Finite-size gap criteria for a qutrit chain with a matrix-product ground state

On an infinite chain with the states |0⟩, |1⟩, |2⟩, Ω has amplitudes ⋯A(s₁)A(s₂)⋯, where
A(0) = [[0,2], [2,1]]
A(1) = [[3,1], [1,2]]
A(2) = [[3,2], [1,−2]]
In H = Σhᵢ, each h projects 2 adjacent sites on the kernel of their density matrix in Ω. Bound the bulk gap Δ.

All bounds are rounded outwards (lower ones down, upper ones up). The percentage width comes from the printed bounds, as does the percentage after “at least”, which is rounded down.

The entries of A(s₁)A(s₂) give the 2-site states that occur in Ω:
(1,1): 4|00⟩ + 2|01⟩ + 2|02⟩ + 2|10⟩ + 10|11⟩ + 10|12⟩ + 4|20⟩ + 11|21⟩ + 11|22⟩
(1,2): 2|00⟩ + 4|01⟩ − 4|02⟩ + 7|10⟩ + 5|11⟩ + 4|12⟩ + 8|20⟩ + 7|21⟩ + 2|22⟩
(2,1): 2|00⟩ + 7|01⟩ + 7|02⟩ + 4|10⟩ + 5|11⟩ + 5|12⟩ − 4|20⟩ + |21⟩ + |22⟩
(2,2): 5|00⟩ + 4|01⟩ + 2|02⟩ + 4|10⟩ + 5|11⟩ − 2|12⟩ − 3|21⟩ + 6|22⟩
They span 4 of 9 dimensions. Products of length 2 span all 2×2 matrices and 3 sites have exactly 4 zero-energy states. So on any longer stretch those differ only by their end indices, and Ω is the infinite chain's only one. The range of h is the orthogonal complement, spanned by these vectors:
2|00⟩ − 2|01⟩ + |02⟩ + 2|10⟩ − 2|11⟩ + |12⟩
|01⟩ + 2|02⟩ − 2|10⟩ + |11⟩ − 2|12⟩ + 2|20⟩ + |21⟩ − |22⟩
5|00⟩ + |01⟩ − 3|02⟩ − 3|10⟩ + 2|11⟩ − 2|20⟩ + |21⟩ − 3|22⟩
2|00⟩ + 5|01⟩ − 2|02⟩ − 4|10⟩ − 3|11⟩ + 2|12⟩ + |20⟩ − |21⟩ + |22⟩
2|00⟩ − 2|01⟩ + |02⟩ − 2|10⟩ + 3|11⟩ + 4|12⟩ + 4|20⟩ − 5|21⟩ − 3|22⟩

H² is H plus anticommutators, and only those of overlapping terms can be negative. Projectors obey {h₁,h₂} ≥ −c(h₁ + h₂), where c² is the largest eigenvalue x < 1 of h₁h₂. Its distinct blocks with such an x above 0:
On the 27 states connected to |000⟩ h₁ and h₂ have ranks 15 and 15; x = 0.675
So c ≤ 0.822: H² ≥ (1 − 2c)H has coefficient −0.644 and fails.

Finite-size criteria. Let εₘ be the least nonzero level of m consecutive terms. Here ε₅ ≥ 0.1581, so for weights wⱼ the translates of (Σwⱼhⱼ)² sum to at least ε₅(Σwⱼ)²H/5, by Cauchy–Schwarz. That sum counts the products of terms n apart with weight qₙ = Σwⱼwⱼ₊ₙ. Compared with q₁H², it lacks only products of commuting terms, which are ≥ 0, and h² = h bounds its excess.
Knabe's flat weights: w = (1, 1, 1, 1, 1), q = (5, 4, 3, 2, 1), so 4H² + H ≥ (5²/5)·0.1581H, which is empty unless ε₅ > 1/5.
Gosset and Mozgunov's j(m + 1 − j): w = (5, 8, 9, 8, 5), q = (259, 224, 154, 80, 25), so 224H² + 35H ≥ (35²/5)·0.1581H, and Δ ≥ 0.0166.

The transfer map E(X) = ΣA(s)XA(s)ᵀ is [[18,9,9,9], [6,0,7,0], [6,7,0,0], [6,2,2,9]] on X₁₁,X₁₂,X₂₁,X₂₂. From (x + 7)x(x − 7)(x − 27) = 0 its top eigenvalue is λ = 27, with left eigenvector L = [[2,1], [1,1]] and right R = [[10,3], [3,4]]. The next in modulus is 7, so the correlation length is 0.741.

One site has density matrix [[128,196,150], [196,380,321], [150,321,302]]/810. A single mode Σₓe^(ikx)(Oₓ − ⟨O⟩)Ω is orthogonal to Ω, so Δ is at most its energy f/S, where f and S are the Fourier sums over all x of ⟨O₀†HOₓ⟩ and of the connected Cₓ = ⟨O₀†Oₓ⟩. Cₓ and S come from unrounded values:
O | ⟨O⟩ | C₀, C₁, C₂ | f | k | S | Δ ≤
|0⟩⟨0| | 64/405 | 0.133, 0.0222, 0.00260 | 0.1403 + 0.004047 cos k | 0 | 0.1845 | 0.783
|0⟩⟨1| | 98/405 | 0.411, 0.0124, 0.00399 | 0.354 + 0.0518 cos k | π | 0.397 | 0.762
|0⟩⟨2| | 5/27 | 0.339, −0.0295, 0.0118 | 0.2775 + 0.01861 cos k | π | 0.4282 | 0.605
|1⟩⟨0| | 98/405 | 0.0995, 0.0124, 0.00399 | 0.1485 + 0.01126 cos k | 0 | 0.1305 | 1.23
|1⟩⟨1| | 38/81 | 0.249, 41/6561, 59/59049 | 0.4387 − 0.03202 cos k | 0 | 0.2642 | 1.54
|1⟩⟨2| | 107/270 | 0.216, 0.00930, 0.00776 | 0.353 − 0.00992 cos k | 0 | 0.252 | 1.37
|2⟩⟨0| | 5/27 | 451/3645, −0.0295, 0.0118 | 0.1024 − 0.006925 cos k | π | 0.2134 | 0.513
|2⟩⟨1| | 107/270 | 0.312, 0.00930, 0.00776 | 0.316 + 0.000161 cos k | 0 | 0.348 | 0.909
|2⟩⟨2| | 151/405 | 0.234, 0.0270, 0.000343 | 0.267 − 0.0166 cos k | 0 | 0.289 | 0.867
Optimizing a plane wave of one tensor B that replaces the A's on 1, 2, 3, 4, 5 sites (8, 24, 72, 216, 648 parameters, 2 s) gives Δ ≤ 0.1487, 0.1468, 0.14660, 0.14659, 0.14659 at k = π.

The lower bounds from each length follow, except Knabe's, which is never positive. A semidefinite program also finds a γ for which H² − γH splits into positive m-term pieces and positive distant products, so Δ ≥ γ.
m | largest matrix | εₘ ≥ | Gosset–Mozgunov | unknowns in the program | γ | seconds
2 | 27 | 0.1784 | none | 15 | fails (≈ −0.27) | 0.01
3 | 81 | 0.1704 | none | 276 | 0.134 | 0.1
4 | 243 | 0.1626 | none | 3003 | 0.14572 | 9
5 | 729 | 0.1581 | 0.0166 | – | not run | 0.5

So 0.14572 ≤ Δ ≤ 0.14659, a width of 0.59% of the upper bound. The level ε₅ exceeds Δ by at least 7.8%.

Multiplying A(2) by t and rebuilding h gives these brackets, from γ on 3 terms and B on 4 sites:
t | correlation length | Δ
1/3 | 0.781 | 0.0280 to 0.0729
1/2 | 0.697 | 0.126 to 0.137
1 | 0.741 | 0.134 to 0.147
2 | 1.53 | 0 to 0.0317
3 | 2.04 | 0 to 0.00972